A band-filling lower bound for the infinite-U Hubbard model on the kagome lattice at n = 5/6

Spin-½ electrons move on an infinite two-dimensional lattice with sites A, B and C in each cell, and the operators c are projected so that no site is doubly occupied. Each cell's bonds, with the far end's cell offset in brackets, are A–B, A–C, B–C, B–A(1,0), C–A(0,1), B–C(1,−1). Each site has four bonds.

  H = −Σ_bonds t T_ij,

with T_ij = Σ_σ (c†_iσ c_jσ + h.c.) and n_i = n_i↑ + n_i↓. Here t = −1. There are n = 5/6 electrons per site, or 5/2 per cell, and e is the ground-state energy per site. How well does Pauli's principle for the projected operators bound e?

Bounds are rounded outwards (lower ones down, upper ones up), and a tiny safety margin can shift even round values. Gaps and percentages come from the printed numbers.

All sites are equivalent, so a ground state averaged over lattice symmetries and spin rotations has ⟨n_iσ⟩ = 5/12. The projected operators obey {c_iσ, c†_jσ} = δ_ij (1 − n_i,−σ), so a level ε of the hopping matrix holds at most 7/12 of an electron of each spin. For any μ,
  e ≥ (5/6)μ + 2 avg f(ε), with f = min(0, τ) and τ = (7/12)(ε − μ),
where avg is the mean over the levels.

At wave vector k the levels solve ε³ − (6 + 2 cos k₁ + 2 cos k₂ + 2 cos(k₁ − k₂))ε − 4 − 4 cos k₁ − 4 cos k₂ − 4 cos(k₁ − k₂) = 0. Let w sum the products of t over the walks of j steps from A to each site. By j:
    1: −1 on B(−1,0), C(0,−1), B, C. Σw² = 4.
    2: 4 on A; 1 on A(−1,0), B(−1,0), C(−1,0), B(−1,1), A(0,−1), B(0,−1), C(0,−1), B, C, A(0,1), C(1,−1), A(1,0). Σw² = 28.
    3: −7 on 4 sites; −4 on A; −2 on 10 sites; −1 on 12 sites. Σw² = 264.
    4: 28 on A; 15 on 4 sites; 12 on 4 sites; 11 on 4 sites; 6 on A(−1,1), A(1,−1); 4 on 8 sites; 3 on 4 sites; 2 on A(−1,−1), A(1,1); 1 on 16 sites. Σw² = 3004.
    5: −66 on 4 sites; −60 on A; −36 on 4 sites; −34 on 4 sites; −32 on A(−1,1), A(1,−1); −20 on 8 sites; −17 on 4 sites; −8 on A(−1,−1), A(1,1); −6 on 4 sites; −5 on 8 sites; −4 on 4 sites; −2 on 10 sites; −1 on 12 sites. Σw² = 37824.
    6: 264 on A; 196 on 4 sites; 152 on 4 sites; 139 on 4 sites; 112 on A(−1,1), A(1,−1); 79 on 8 sites; 63 on 4 sites; 44 on A(−1,−1), A(1,1); 32 on 4 sites; 29 on 8 sites; 24 on 4 sites; 12 on A(−2,2), A(2,−2); 11 on 8 sites; 7 on 8 sites; 5 on 4 sites; 3 on 4 sites; 2 on 8 sites; 1 on 16 sites. Σw² = 502784.
The moment M_j = avg ε^j is (−1)^j w at the start, and M_2j = Σw². These and longer walks give M_1 = 0, M_2 = 4, M_3 = 4, M_4 = 28, M_5 = 60, M_6 = 264, M_7 = 784 and M_8 = 3004.

A site's |t| add up to 4, so x = ε/4 lies in [−1, 1], and any polynomial p(x) ≤ f there gives a bound. It suffices that p ≤ 0 and p ≤ τ, which exact root isolation confirms. The mean of x^j is M_j/4^j.
  μ = 1: τ = (7/12)ε − 7/12, p = −1.043x² + 1.688x − 0.684, and 5/6 + 2(−0.684 − 1.043 × 0.25) gives e ≥ −1.0562.
  μ = 1.9: τ = (7/12)ε − 133/120, p = −0.509x⁴ − 0.676x³ − 0.289x² + 2.291x − 1.111, and 19/12 + 2(−1.111 − 0.289 × 0.25 − 0.676 × 0.0625 − 0.509 × 0.109375) gives e ≥ −0.9791.
  μ = 1.7: τ = (7/12)ε − 119/120, p = 1.048x⁶ + 0.529x⁵ − 1.553x⁴ − 1.229x³ − 0.165x² + 2.362x − 0.994, and 17/12 + 2(−0.994 − 0.165 × 0.25 − 1.229 × 0.0625 − 1.553 × 0.109375 + 0.529 × 15/256 + 1.048 × 33/512) gives e ≥ −0.9501.
For the last, with each entry rounded from its exact value:
ε | τ | f | p
−4 | −3.325 | −3.325 | −3.326
−3 | −2.742 | −2.742 | −2.770
−2 | −2.158 | −2.158 | −2.160
−1 | −1.575 | −1.575 | −1.582
0 | −0.992 | −0.992 | −0.994
1 | −0.408 | −0.408 | −0.438
2 | 0.175 | 0 | −0.072
3 | 0.758 | 0 | −0.013
4 | 1.342 | 0 | −0.002

Upper bounds come from trial states. Uncorrelated sites, filled at random, have energy 0. A Fermi sea with one fixed spin direction on each site (a net spin of 0.42 per site) gives e ≤ −0.5310. Separate strips holding 8/9 of the bonds, in matrix-product states of bond dimension 50, give e ≤ −0.5015. A gap is the distance from a lower bound to −0.5310, relative to the energy 0.5310 gained over the uncorrelated sites.

Higher degrees use longer walks:
highest degree allowed | μ | lower bound | gap | seconds
2 | 1 | −1.0562 | 99% | 0.1
4 | 1.9 | −0.9791 | 84% | 0.1
6 | 1.7 | −0.9501 | 79% | 0.1
8 | 1.73 | −0.9326 | 76% | 0.2
12 | 1.7 | −0.9252 | 74% | 0.2
16 | 1.8 | −0.9207 | 73% | 0.3
24 | 1.8 | −0.9175 | 73% | 0.8

Without the projection, the degree-24 bound on the free band is −1.5989, a gap of 201%. The table's last row closes 64% of that.

Anderson's bound instead spreads one cell of H − μN over equivalent terms of an operator h on the sites A01 B01 C01 A02 C10 A11, numbered from 1, and takes its lowest level over all particle numbers. Sites are named by position, so B10 is site B of cell (1,0). The best weights, at μ = 3.09, round to
  h = 0.6 T_12 + 0.61 T_13 + 0.54 T_23 + 1.59(T_25 + T_26)/2 + 1.49 T_34 + 1.17 T_56 − 0.75 n_1 − 2.27 n_2 − 2.19 n_3 − 1.04 n_4 − 3.02(n_5 + n_6)/2.
With 0, 1, 2, … electrons the lowest levels are about 0.00, −3.48, −6.28, −8.96, −9.708, −9.725, −9.27. The proved minimum gives e ≥ [−9.7251 + 3.09 × 2.5]/3 = −0.6667.
Below, n varies, and new upper bounds are from mean-field states.
n | no projection | degree 24 | cluster | upper bound
1/8 | −0.2560 | −0.2557 | −0.2501 | −0.2499
1/4 | −0.5080 | −0.5068 | −0.5001 | −0.4999
1/2 | −1.0061 | −1.0005 | −1.0001 | −0.8643
3/4 | −1.4835 | −1.1060 | −0.8440 | −0.7150
5/6 | −1.5989 | −0.9175 | −0.6667 | −0.5310
7/8 | −1.6433 | −0.7449 | −0.5001 | −0.4214
The cluster beats the degree-24 bound in every row.

Result: −0.6667 ≤ e ≤ −0.5310, a gap of 26%. The lower bound comes from the cluster, as worked above.